5 fermions (3 up, 2 down) with linear forces in 2D

In the 2D continuum (ħ = 1), 5 fermions (3 up, 2 down) have H = Σ pᵢ²/2 + Σ rᵢⱼ, with 10 pairs. Bound the lowest energy E at zero total momentum.

Final and intermediate bounds are rounded outwards (lower ones down, upper ones up), with their coefficients rounded in the safe direction. Gaps come from the printed numbers.

1. Hall and Post's identity. At zero total momentum Σ pᵢ² = Σ (pᵢ − pⱼ)²/5, so H is 2/5 of a sum over pairs of h = −∇² + 5r/2. Total spin at least 1/2 makes at least 3·5·3/8 + 3/8 = 6 of the 10 pairs triplets on average, and those are odd in r. Odd levels lie higher, so that least number is the worst case.

2. A Coulomb envelope. Positive powers of r are convex in 1/r, so they lie above their tangents, and −∇² − g/r ≥ −g²/(2ℓ + 1)² at angular momentum ℓ.
Touching at r = 0.6, h ≥ −∇² + 3 − 0.9/r ≥ 3 − 0.9²/1 = 2.19 for even pairs.
Touching at r = 1.2, h ≥ −∇² + 6 − 3.6/r ≥ 6 − 3.6²/9 = 4.56 for odd pairs.
So E ≥ 1.6·2.19 + 2.4·4.56 = 14.448.

3. Local energies. If φu > 0 and Q = r(h − ε)(φu)/φ ≥ 0, then h ≥ ε at that angular momentum, by Barta's inequality. The polynomial u is the series solution of Q = 0, cut off and rounded down.
Even pairs are lowest at ℓ = 0.
ε = 2.8, φ = exp(−1.6r): Q = −ru″ − (1 − 3.2r)u′ + (1.6 − 5.36r + 2.5r²)u.
Then u = 1 + 1.6r gives Q ≥ 2.32r − 6.08r² + 4r³ ≥ 0, as 6.08² ≤ 4·2.32·4.
ε = 3.02, φ = exp(−2.1r): Q = −ru″ − (1 − 4.2r)u′ + (2.1 − 7.43r + 2.5r²)u.
Then u = 1 + 2.1r + 1.45r² gives Q ≥ 2.122r² − 5.524r³ + 3.625r⁴ ≥ 0, as 5.524² ≤ 4·2.122·3.625.
ε = 3.12, φ = exp(−2.6r): Q = −ru″ − (1 − 5.2r)u′ + (2.6 − 9.88r + 2.5r²)u.
Then u = 1 + 2.6r + 2.6r² + 1.179r³ gives Q ≥ 0.001r² + 2.2698r³ − 5.1486r⁴ + 2.9475r⁵ ≥ 0, as 5.1486² ≤ 4·2.2698·2.9475.
Odd pairs are lowest at ℓ = 1.
ε = 4.8, φ = r·exp(−1.6r): Q = −ru″ − (3 − 3.2r)u′ + (4.8 − 7.36r + 2.5r²)u.
Then u = 1 + 1.6r gives Q ≥ 5.44r − 9.28r² + 4r³ ≥ 0, as 9.28² ≤ 4·5.44·4.
ε = 5.15, φ = r·exp(−2.6r): Q = −ru″ − (3 − 5.2r)u′ + (7.8 − 11.91r + 2.5r²)u.
Then u = 1 + 2.6r + 2.736r² + 1.421r³ gives Q ≥ 0.002r + 0.0142r² + 7.1656r³ − 10.085r⁴ + 3.5525r⁵ ≥ 0, as 10.085² ≤ 4·7.1656·3.5525.
ε = 5.21, φ = r·exp(−3r): Q = −ru″ − (3 − 6r)u′ + (9 − 14.21r + 2.5r²)u.
Then u = 1 + 3r + 3.848r² + 2.711r³ + 1.084r⁴ gives Q ≥ 0.006r + 0.013r² + 0.00092r³ + 6.8686r⁴ − 8.6262r⁵ + 2.71r⁶ ≥ 0, as 8.6262² ≤ 4·6.8686·2.71.
The first polynomials give E ≥ 1.6·2.8 + 2.4·4.8 = 16, and the last E ≥ 1.6·3.12 + 2.4·5.21 = 17.496.

4. A trial state. Fill the unit oscillator's orbitals, labelled by right and left circular quanta: (0,0) (1,0) (0,1) for spin up; (0,0) (1,0) for spin down. The pair distribution follows from the form factors ⟨a|e^(ik·r)|b⟩, quoted without e^(−x/2), where x = k²/2. Each mode contributes the Laguerre polynomial Lₙ(y) on the diagonal, and the squared modulus (m!/n!)y^(n−m)[Lₘ^(n−m)(y)]² between m < n quanta, with y = x/2. The squared form factors between different orbitals are x/2 for (0,0)(1,0), (0,0)(0,1); x²/4 for (1,0)(0,1).
The diagonal form factors sum to 5 − 3x/2, whose square is 25 − 15x + 9x²/4.
Exchange removes the sum of all squared moduli, 3 + x² (spin up) and 2 + x²/4 (spin down).
Halving the rest, Σ⟨e^(ik·rᵢⱼ)⟩ = (10 − 15x/2 + x²/2)e^(−x). By Fourier transformation, xʲe^(−x) adds to ⟨rˢ⟩ the Gaussian's value times (−s/2)(1 − s/2)…(j − 1 − s/2).
In Σ⟨rᵢⱼ⟩ the powers of x count as 1, −1/2, −1/4 times √(π/2), which gives (10 + 15/4 − 1/8)·√(π/2) ≤ 17.077.
No particle can lose a quantum, so the centre of mass is in its ground state, and the relative motion has the oscillator energy 3 + 4 = 7, half of it kinetic.

5. The upper bound. Stretching that state by t gives ⟨H⟩ ≤ 7/(2t²) + 17.077t. At t = 0.74, E ≤ 19.029.

Result: 17.496 ≤ E ≤ 19.029. Relative to the trial state's kinetic energy, (7/2)/0.74² ≈ 6.39, the gaps are 71.7% (Coulomb envelope), 47.4% (first polynomial) and 24.0% (last polynomial). The pair's numerical solution, which guided each ε, would give 17.817 (uncertified).

Second case. 5 bosons have H = Σ pᵢ²/2 + Σ rᵢⱼ, with 10 pairs.

1. Hall and Post's identity. At zero total momentum Σ pᵢ² = Σ (pᵢ − pⱼ)²/5, so H is 2/5 of a sum over pairs of h = −∇² + 5r/2.

2. A Coulomb envelope.
Touching at r = 0.6, h ≥ −∇² + 3 − 0.9/r ≥ 3 − 0.9²/1 = 2.19.
So E ≥ 4·2.19 = 8.76.

3. Local energies.
ε = 2.8, φ = exp(−1.6r): Q = −ru″ − (1 − 3.2r)u′ + (1.6 − 5.36r + 2.5r²)u.
Then u = 1 + 1.6r gives Q ≥ 2.32r − 6.08r² + 4r³ ≥ 0, as 6.08² ≤ 4·2.32·4.
ε = 3.02, φ = exp(−2.1r): Q = −ru″ − (1 − 4.2r)u′ + (2.1 − 7.43r + 2.5r²)u.
Then u = 1 + 2.1r + 1.45r² gives Q ≥ 2.122r² − 5.524r³ + 3.625r⁴ ≥ 0, as 5.524² ≤ 4·2.122·3.625.
ε = 3.12, φ = exp(−2.6r): Q = −ru″ − (1 − 5.2r)u′ + (2.6 − 9.88r + 2.5r²)u.
Then u = 1 + 2.6r + 2.6r² + 1.179r³ gives Q ≥ 0.001r² + 2.2698r³ − 5.1486r⁴ + 2.9475r⁵ ≥ 0, as 5.1486² ≤ 4·2.2698·2.9475.
ε = 3.16, φ = exp(−3r): Q = −ru″ − (1 − 6r)u′ + (3 − 12.16r + 2.5r²)u.
Then u = 1 + 3r + 3.71r² + 2.407r³ + 0.8083r⁴ gives Q ≥ 0.007r² + 0.0006r³ + 1.8299r⁴ − 3.8115r⁵ + 2.0207r⁶ ≥ 0, as 3.8115² ≤ 4·1.8299·2.0207.
The first polynomial gives E ≥ 4·2.8 = 11.2, and the last E ≥ 4·3.16 = 12.64.

4. A trial state. With all 5 in exp(−r²/2), the relative motion has the oscillator energy 4, half of it kinetic, and Σ⟨rᵢⱼ⟩ = 10·√(π/2) ≤ 12.534.

5. The upper bound. Stretching that state by t gives ⟨H⟩ ≤ 2/t² + 12.534t. At t = 0.68, E ≤ 12.849.

Result: 12.64 ≤ E ≤ 12.849. Relative to the trial state's kinetic energy, 2/0.68² ≈ 4.33, the gaps are 94.4% (Coulomb envelope), 38.1% (first polynomial) and 4.8% (last polynomial). The pair's numerical solution would give 12.800 (uncertified).